Enclosing the natural occupation numbers of 2-thiouracil

2-Thiouracil, C₄H₄N₂OS, is the planar ring NH–C(S)–NH–C(O)–CH–CH, numbered 1 to 6 in that order, with S7 on C2 and O8 on C4. The ring atoms lie on a circle in the yz plane, with z pointing from its centre to N1 and numbers increasing from +z towards +y, and outside bonds are radial. It has N1–C2 = 1.37, C2–N3 = 1.37, N3–C4 = 1.40, C4–C5 = 1.47, C5–C6 = 1.36, C6–N1 = 1.37, C2–S7 = 1.67, C4–O8 = 1.22, N–H = 1.01 and C–H = 1.09 Å. Ĥ is the Coulomb Hamiltonian of 10 π electrons (56 more are frozen) in 8 orbitals: π₁² π₂² π₃² π₄² π₅² of Hartree–Fock (RHF) in cc-pVDZ, and the 3 virtual π combinations closest to the STO-3G space. Its rounded integrals define a finite-basis problem, not the continuum one. Energies are in mEh, with totals counted from E(RHF) = −735.139 Eh. The Fock levels are π₁ −659, π₂ −567 (33% on N1), π₃ −495 (32% on N3), π₄ −388, π₅ −329 (63% on S7), π₆ 166 (31% on C6), π₇ 187 (33% on C2) and π₈ 368 (31% on C4). Percentages are uncertified weights of orbitals on atoms and, below, of vectors in excitations i → a of the RHF determinant (only the largest are listed).

ψ is the lowest of 1176 ¹A′ states (in Cs), and n₁ ≥ … ≥ n₈ are the eigenvalues of its spin-summed one-electron density matrix. Given sharp floors L under its energy and β under the next level, bound them from the energies E and occupations of trial states φ: configuration interaction truncated by excitation rank. Bounds are rounded outwards. Widths are taken from the printed bounds; other table entries, intermediate steps and diagnostics use unrounded values.

As an exception, sums of occupations come from their rounded bounds. The margin (±) from Weyl's inequality is rounded up.

The second ¹A′ level (55% π₅ → π₆), rounded down, is β = 211. A verified Cholesky factorization of Ĥ − β plus a rank-one term proves that only ψ lies below it (this step needs the whole matrix, and is not timed below). A converged Temple bound gives L ≈ −61.625. By Eckart, the angle between φ and ψ has sin²θ ≤ (E − L)/(β − L). Half of any orbital's occupation is a probability, sin²α, and no measurement separates two states by more than their angle, so α moves by at most θ. By min–max this holds for each n_k.

CISD lies 2.9488 above L, so θ ≤ arcsin √(2.9488/272.625) ≈ 0.1042. Its n₆ = 0.0599 has α = 0.1740, so ψ's lies between 2 sin²(0.1740 − θ) and 2 sin²(0.1740 + θ), in [0.009, 0.151]. Its n₅ = 1.9458 has α = 1.4054, so ψ's lies between 2 sin²(1.4054 − θ) and 2 sin²(1.4054 + θ), in [1.858, 1.993]. Weyl's inequality with the trace distance gives only n₆ = 0.0599 ± 0.209, which does not even prove it positive. The last column divides by the uncertified true n₆ = 0.0683.
φ | dimension | ms to find φ | E − L | θ ≤ | true θ (uncertified) | n₅ of φ | of ψ | n₆ of φ | of ψ | width/n₆
RHF | 1 | <0.1 | 61.6 | 0.496 | 0.27 | 2 | [1.547, 2] | 0 | [0, 0.453] | 6.6
CISD | 136 | 3 | 2.95 | 0.105 | 0.046 | 1.9458 | [1.858, 1.993] | 0.0599 | [0.009, 0.151] | 2.1
CISDT | 466 | 23 | 2.23 | 0.0907 | 0.037 | 1.9443 | [1.869, 1.989] | 0.0617 | [0.014, 0.140] | 1.8
CISDTQ | 901 | 110 | 0.0329 | 0.0110 | 0.0036 | 1.9382 | [1.930, 1.946] | 0.0681 | [0.060, 0.077] | 0.25
CISDTQ5 | 1126 | 200 | 0.0178 | 0.00808 | 0.0025 | 1.9381 | [1.932, 1.944] | 0.0682 | [0.062, 0.075] | 0.19

With CISDTQ5's θ ≤ 0.00808:
occupation | φ's natural orbital | in φ | α | in ψ
n₁ | 66% π₁ | 1.9910 | 1.5036 | [1.9886, 1.9931]
n₂ | 58% π₂ | 1.9892 | 1.4973 | [1.9867, 1.9915]
n₃ | 52% π₅ | 1.9816 | 1.4747 | [1.9783, 1.9846]
n₄ | 54% π₃ | 1.9583 | 1.4259 | [1.9535, 1.9628]
n₅ | 65% π₄ | 1.9381 | 1.3939 | [1.932, 1.944]
n₆ | 75% π₆ | 0.0682 | 0.1857 | [0.062, 0.075]
n₇ | 51% π₇ | 0.0446 | 0.1500 | [0.0399, 0.0496]
n₈ | 56% π₈ | 0.0290 | 0.1207 | [0.0252, 0.0331]

The weak occupations, from n₆ on, add up to [0.127, 0.158], while 10 less the others gives [0.124, 0.161]. Between 0.02 and 1.98, a common rule for choosing active orbitals, lie n₄ to n₈, and n₃ remains undecided. Lowering L by 0.1 would widen n₆ to [0.053, 0.085], by 1 to [0.030, 0.120] and by 10 to [0, 0.269].